Weighted cluster bounds for the Hubbard model on the chain of edge-sharing hexagons at n = 1

Spin-½ electrons move on an infinite one-dimensional lattice with sites A, B, C and D in each cell. Each cell's bonds, with the far end's cell offset in brackets, are of two types:
  α (legs): A–B, C–D, B–A(1), D–C(1)
  β (rungs): A–C
Coordination numbers are 3 for A and C, and 2 for B and D.

  H = −Σ_bonds t T_ij + Σ_sites (U/2) q_i²,

with T_ij = Σ_σ (c†_iσ c_jσ + h.c.) and q_i = n_i − 1. Here t = 1 and U = 4. There is n = 1 electron per site, and e is the ground-state energy per site. How well do clusters of 2 to 8 sites, and stars, bound e from below?

Bounds are rounded outwards (lower ones down, upper ones up), and levels are rounded down unless marked “about”. Unless stated otherwise, gaps and percentages come from the printed numbers.

Single bonds. Sharing each site's terms equally among its bonds writes H as a sum of two-site operators h.
  α, 4 per cell (1 = A, 2 = B): h = −T_12 + (2/3) q_1² + q_2². Its covalent and even ionic singlets form [[0, −2], [−2, 5/3]]. With N = 0 to 4 electrons the lowest levels are 5/3, 5/6 − (1/6)√37 ≥ −0.1805, −4/3, 5/6 − (1/6)√37 ≥ −0.1805 and 5/3.
  β, 1 per cell (1 = A, 2 = C): h = −T_12 + (2/3)(q_1² + q_2²). Its covalent and even ionic singlets form [[0, −2], [−2, 4/3]]. The levels are 4/3, −1/3, 2/3 − (2/3)√10 ≥ −1.4416, −1/3 and 4/3.
The minima add, so e ≥ [4 × (−1.3334) − 1.4416]/4 = −1.6938.

Stars. Give each site its own terms and half of each of its bonds. Its neighbours then enter through a single orbital 2, with hopping ½√(Σt²).
  A and C: Σt² = 3 × 1², so h = −√0.75 T_12 + 2 q_1², with lowest levels 2, 1 − 0.5√7 ≥ −0.3229, −1, 1 − 0.5√7 ≥ −0.3229 and 2 for N = 0 to 4.
  B and D: Σt² = 2 × 1², so h = −√0.5 T_12 + 2 q_1², with lowest levels 2, 1 − 0.5√6 ≥ −0.2248, 1 − √3 ≥ −0.7321, 1 − 0.5√6 ≥ −0.2248 and 2 for N = 0 to 4.
So e ≥ [2 × (−1.0000) + 2 × (−0.7321)]/4 ≥ −0.8661.

Upper bounds come from trial states. Uncorrelated sites, filled at random so as to minimize just the on-site terms, have energy 0. A Hartree–Fock state (local spins up to 0.39, hardly any net spin) gives e ≤ −0.5705. Matrix-product states of bond dimension 16, 40 and 100 give e ≤ −0.6501, −0.6662 and −0.6700. A gap is the distance from a lower bound to −0.6700, relative to the energy 0.6700 gained over the uncorrelated sites.

Anderson's clusters. Averaging a ground state over the lattice's symmetries keeps its energy and gives equivalent terms equal means. The equivalent sites are A ~ C and B ~ D. So if a cluster operator h has the same total coefficient, for each type of term, as one cell of H, then 4e = ⟨h⟩, which is at least the lowest level λ of h over all sectors of particle number and Sᶻ. Particle–hole symmetry makes a chemical potential unnecessary. A cluster's means refer to the lowest state of h, or to a mixture if there are several. The table gives the lower bound on e when each total is shared equally, and when the shares are optimized. Sites are named by position, so B1 is site B of cell 1.
row | sites | shape | bonds | largest sector | equal weights | optimized | gap | seconds
(a) | A0 B0 C0 | path | 1α 1β | 9 | −1.4261 | −1.2859 | 92% | <0.1
(b) | A0 B0 C0 D0 | path | 2α 1β | 36 | −1.2851 | −1.2851 | 92% | <0.1
(c) | B0 A1 B1 C1 | star | 2α 1β | 36 | −0.9711 | −0.8418 | 26% | <0.1
(d) | A0 B0 C0 D0 A1 | path | 3α 1β | 100 | −1.0128 | −0.9204 | 37% | 0.1
(e) | A0 B0 A1 B1 C1 | tree | 3α 1β | 100 | −0.9643 | −0.7919 | 18% | 0.2
(f) | A0 B0 C0 D0 A1 C1 | 6-ring | 4α 2β | 400 | −0.9085 | −0.9085 | 36% | 0.1
(g) | A0 B0 A1 B1 C1 A2 | tree | 4α 1β | 400 | −0.9795 | −0.7701 | 15% | 0.3
(h) | A0 B0 C0 D0 A1 B1 C1 | 6-ring, one dangling site | 5α 2β | 1225 | −0.8624 | −0.7794 | 16% | 1
(i) | A0 B0 D0 A1 B1 C1 D1 | tree | 5α 1β | 1225 | −0.8773 | −0.7700 | 15% | 0.8
(j) | A0 B0 C0 D0 A1 B1 C1 D1 | 6-ring, two dangling sites | 6α 2β | 4900 | −0.8519 | −0.7592 | 13% | 6
With equal weights (d) and (g) each lose to some smaller cluster. Optimized, (c) with 4 sites beats every equal-weight row. At equal size, optimized (g) beats (f) and (i) beats (h) despite having fewer bonds.

Number the sites as listed, from 1. Row (a) has bonds α 12, β 13. Its optimized weights round to
  h = −4 T_12 − T_13 + 4.01 q_1² − 0.01 q_3² + 4 q_2².
With 0, 1, 2, … electrons the lowest levels are about 8.00, −0.07, −5.143, −5.143, −5.143, −0.07, 8.00. The proved minimum gives e ≥ −5.1434/4 ≥ −1.2859.

Row (c) has bonds α 12 23, β 24. Its optimized weights round to
  h = −4(T_12 + T_23)/2 − T_24 + 4.09 q_2² − 0.09 q_4² + 4(q_1² + q_3²)/2.
The levels are about 8.00, 1.83, −2.08, −3.368, −3.367, −3.368, −2.08, 1.83, 8.00. The proved minimum gives e ≥ −3.3679/4 ≥ −0.8420. A separate certificate, not shown, has less rounded coefficients, and its own minimum over all particle numbers gives −0.8418.

Row (e) has bonds α 12 23 34, β 35. Its optimized weights round to
  h = −0.49 T_12 − 1.99 T_23 − 1.52 T_34 − T_35 − 0.1 q_1² + 4.03 q_3² + 0.07 q_5² + 3.19 q_2² + 0.81 q_4².
The levels are about 8.00, 1.95, −1.95, −2.90, −3.06, −3.168, −3.06, −2.90, −1.95, 1.95, 8.00. The proved minimum gives e ≥ −3.1676/4 = −0.7919.

Row (g) has bonds α 12 23 34 46, β 35. In its certificate, h is the sum over rows of the coefficient times the average of the operators.
operators | equal share | mean at equal shares (uncertified) | optimized coefficient, rounded
T_ij on α bonds, total −4:
  T_12, T_46 | 1/2 | 1.53 | −0.61
  T_23, T_34 | 1/2 | 0.69 | −3.39
q_i² on A and C, total 4:
  q_1², q_6² | 1/2 | 0.22 | −0.21
  q_3² | 1/4 | 0.35 | 3.9
  q_5² | 1/4 | 0.28 | 0.31
The terms that leave no choice add −T_35 + 4(q_2² + q_4²)/2.
The levels are about 8.00, 2.34, −1.24, −2.65, −3.02, −3.074, −3.080, −3.074, −3.02, −2.65, −1.24, 2.34, 8.00. The proved minimum gives e ≥ −3.0804/4 = −0.7701. Equal weights let ⟨T_12⟩ exceed ⟨T_23⟩ by 0.84, and the optimum brings both to about 1.07.

Reweighting (g) gains 0.2094, or 68% of its gap at equal weights. By the unrounded bounds of separate runs, reweighting only T_ij gives 44% of that gain and only q_i² gives 10%.

The gap 0.1001 of (g) splits among the terms of H by the difference of their uncertified means:
term | coefficient per site | mean in the bound | in the best trial state | part of the gap
T_ij on α bonds | −1 | 1.069 | 0.933 | 0.136
T_ij on β bonds | −0.25 | 0.820 | 0.815 | 0.001
q_i² on A and C | 1 | 0.279 | 0.263 | −0.016
q_i² on B and D | 1 | 0.225 | 0.204 | −0.021

Result: −0.7592 ≤ e ≤ −0.6700, a gap of 13%. The lower bound comes from row (j), by a separate certificate that is not shown. The best mean-field energy found, −0.5705, is too high by 0.0995 to 0.1887.